The order of the low levels of He₄H⁷⁺ (centred tetrahedron, R = 2.5 bohr)

Two electrons move in the continuum around fixed nuclei: He(1), He(2), He(3) and He(4) form a regular tetrahedron, at a distance R from H at its centre, where R = 2.5. In atomic units Ĥ = h₁ + h₂ + 1/r₁₂, with h = −∇²/2 − 1/r_H − 2/r_He(1) − 2/r_He(2) − 2/r_He(3) − 2/r_He(4). Energies omit the nuclear repulsion, 4·2/2.5 + 6·4/4.082 ≈ 9.079. The point group is Td, with H at (0, 0, 0) and He(1) at (1.44, 1.44, 1.44) and the others placed by symmetry. Levels are numbered 1¹A₁, 2¹A₁, … in each sector. How much of their order can be proved?

Bounds are rounded outwards (lower ones down, upper ones up). Gaps come from the printed numbers.

The states of h below −1.84 are counted by the eigenvalues above 1 of its Birman–Schwinger kernel. Expanding that in 1925 Sturmians, with a bound on the rest, shows that eigenvalue number 22 is at most 0.986, so there are only 21: 4×a₁ + 4×t₂ + e + t₁. Gaussian orbitals |i⟩ approximate those. Bounds on their residuals prove h ≥ Σ eᵢ|i⟩⟨i| − 1.84(1 − P), where P projects on all 21. These are the main ones used below, with their radius about the centre of charge, their mean inverse distance from each kind of centre (which shows where they sit) and their e:

orbital | √⟨r²⟩ | ⟨1/r_H⟩ | ⟨1/r_He(1)⟩ | e
1a₁ | 2.28 | 0.58 | 0.60 | −3.992
1t₂ | 2.54 | 0.42 | 0.68 | −3.891
2a₁ | 1.75 | 1.11 | 0.50 | −3.411
2t₂ | 2.21 | 0.56 | 0.40 | −2.657

Without repulsion a configuration has its bare energy, the sum of its e. A state with an electron outside P is only known to lie above −3.992 − 1.84 = −5.832, a ceiling on every bound from these orbitals. Bazley's projection restores part of the repulsion: by Cauchy–Schwarz, 1/r₁₂ is at least the operator that is (Q r₁₂ Q)⁻¹ on a set Q of configurations and 0 elsewhere, so that replacement lowers every level. Here Q holds all 441 products, and the true Ĥ in the same space gives upper bounds (15 s). Each gap is relative to the level's distance below the one-electron ion at −3.990.

level | leading configuration (uncertified) | its bare energy | lower | upper | gap
1¹A₁ | (1a₁)² 83% | −3.992 − 3.992 = −7.984 | −7.656 | −7.648 | 0.22%
1³T₂ | 1a₁ 1t₂ 99% | −3.992 − 3.891 = −7.883 | −7.608 | −7.600 | 0.22%
1¹T₂ | 1a₁ 1t₂ 57% | −3.992 − 3.891 = −7.883 | −7.572 | −7.564 | 0.22%
1¹E | (1t₂)² over 99% | −3.891 − 3.891 = −7.782 | −7.527 | −7.520 | 0.20%
1³T₁ | (1t₂)² over 99% | −3.891 − 3.891 = −7.782 | −7.527 | −7.520 | 0.20%
2¹T₂ | 1t₂ 2a₁ 58% | −3.891 − 3.411 = −7.302 | −7.072 | −7.026 | 1.5%
2¹A₁ | 1a₁ 2a₁ 58% | −3.992 − 3.411 = −7.403 | −7.071 | −7.029 | 1.4%
1³A₁ | 1a₁ 2a₁ 99% | −3.992 − 3.411 = −7.403 | −7.026 | −7.011 | 0.50%
2³T₂ | 1t₂ 2a₁ 98% | −3.891 − 3.411 = −7.302 | −6.941 | −6.926 | 0.51%
3¹A₁ | (1t₂)² 49% | −3.891 − 3.891 = −7.782 | −6.770 | −6.603 | 6.4%
3¹T₂ | 1t₂ 2a₁ 32% | −3.891 − 3.411 = −7.302 | −6.743 | −6.586 | 6.0%
3³T₂ | 1a₁ 2t₂ 94% | −3.992 − 2.657 = −6.649 | −6.304 | −6.284 | 0.87%
4¹T₂ | 1a₁ 2t₂ 79% | −3.992 − 2.657 = −6.649 | −6.269 | −6.233 | 1.6%
4¹A₁ | (2a₁)² 77% | −3.411 − 3.411 = −6.822 | −6.246 | −6.175 | 3.2%
2³A₁ | 1t₂ 2t₂ 93% | −3.891 − 2.657 = −6.548 | −6.235 | −6.220 | 0.67%
4³T₂ | 1t₂ 2t₂ 92% | −3.891 − 2.657 = −6.548 | −6.225 | −6.208 | 0.77%
2¹E | 1t₂ 2t₂ 84% | −3.891 − 2.657 = −6.548 | −6.218 | −6.201 | 0.77%
1³E | 1t₂ 2t₂ 90% | −3.891 − 2.657 = −6.548 | −6.218 | −6.199 | 0.86%
1¹T₁ | 1t₂ 2t₂ 91% | −3.891 − 2.657 = −6.548 | −6.214 | −6.194 | 0.91%
2³T₁ | 1t₂ 2t₂ 93% | −3.891 − 2.657 = −6.548 | −6.212 | −6.194 | 0.82%
5¹T₂ | 1t₂ 2t₂ 69% | −3.891 − 2.657 = −6.548 | −6.196 | −6.148 | 2.2%
5¹A₁ | 1t₂ 2t₂ 61% | −3.891 − 2.657 = −6.548 | −6.185 | −6.132 | 2.5%

The same calculation puts every other level at −6.026 or above, so exactly 5·1 + 2·2 + 8·3 + 1·6 + 6·9 = 93 states lie lower, counting each level's spin and spatial degeneracy. The proved order is 1¹A₁ < 1³T₂ < 1¹T₂ < {1¹E, 1³T₁} < {2¹T₂, 2¹A₁, 1³A₁} < 2³T₂ < {3¹A₁, 3¹T₂} < 3³T₂ < {4¹T₂, 4¹A₁, 2³A₁, 4³T₂, 2¹E, 1³E, 1¹T₁, 2³T₁, 5¹T₂, 5¹A₁}, with chains of overlapping enclosures in braces. Within braces, 2¹A₁ lies below 1³A₁; 4¹T₂ lies below 4³T₂, 2¹E, 1³E, 1¹T₁ and 2³T₁; 2³A₁ lies below 2¹E, 1³E, 1¹T₁ and 2³T₁; 4³T₂, 2¹E and 1³E lie below 5¹T₂ and 5¹A₁; 1¹T₁ and 2³T₁ lie below 5¹A₁. Repulsion puts 3³T₂ below 4¹A₁, although 1a₁ 2t₂ starts 0.173 above (2a₁)².

Separate Temple–Lehmann bounds with correlated Gaussians narrow 1¹A₁ to [−7.648694, −7.648574], 1³T₂ to [−7.601175, −7.601050] and 1¹T₂ to [−7.565306, −7.565120].

Where one configuration makes up at least half of both a triplet and a singlet of the same symmetry, the best of these enclosures test Hund's rule. The means are those of the pure configuration in each spin:

configuration | levels | ⟨r₁₂⟩ | ⟨1/r₁₂⟩ | singlet − triplet | lower level
1a₁ 1t₂ | 1³T₂, 1¹T₂ | 3.75, 2.54 | 0.285, 0.675 | [0.035744, 0.036055] | triplet
1a₁ 2a₁ | 1³A₁, 2¹A₁ | 2.76, 2.53 | 0.399, 0.606 | [−0.060, −0.003] | singlet
1t₂ 2a₁ | 2³T₂, 2¹T₂ | 3.03, 2.73 | 0.378, 0.509 | [−0.146, −0.085] | singlet
1a₁ 2t₂ | 3³T₂, 4¹T₂ | 3.02, 2.90 | 0.386, 0.455 | [0.015, 0.071] | triplet
1t₂ 2t₂ | 2³A₁, 5¹A₁ | 3.46, 3.28 | 0.351, 0.442 | [0.035, 0.103] | triplet
1t₂ 2t₂ | 4³T₂, 5¹T₂ | 3.31, 3.22 | 0.361, 0.420 | [0.012, 0.077] | triplet
1t₂ 2t₂ | 1³E, 2¹E | 3.04, 3.06 | 0.374, 0.398 | [−0.019, 0.017] | undecided
1t₂ 2t₂ | 2³T₁, 1¹T₁ | 3.08, 3.02 | 0.376, 0.390 | [−0.020, 0.018] | undecided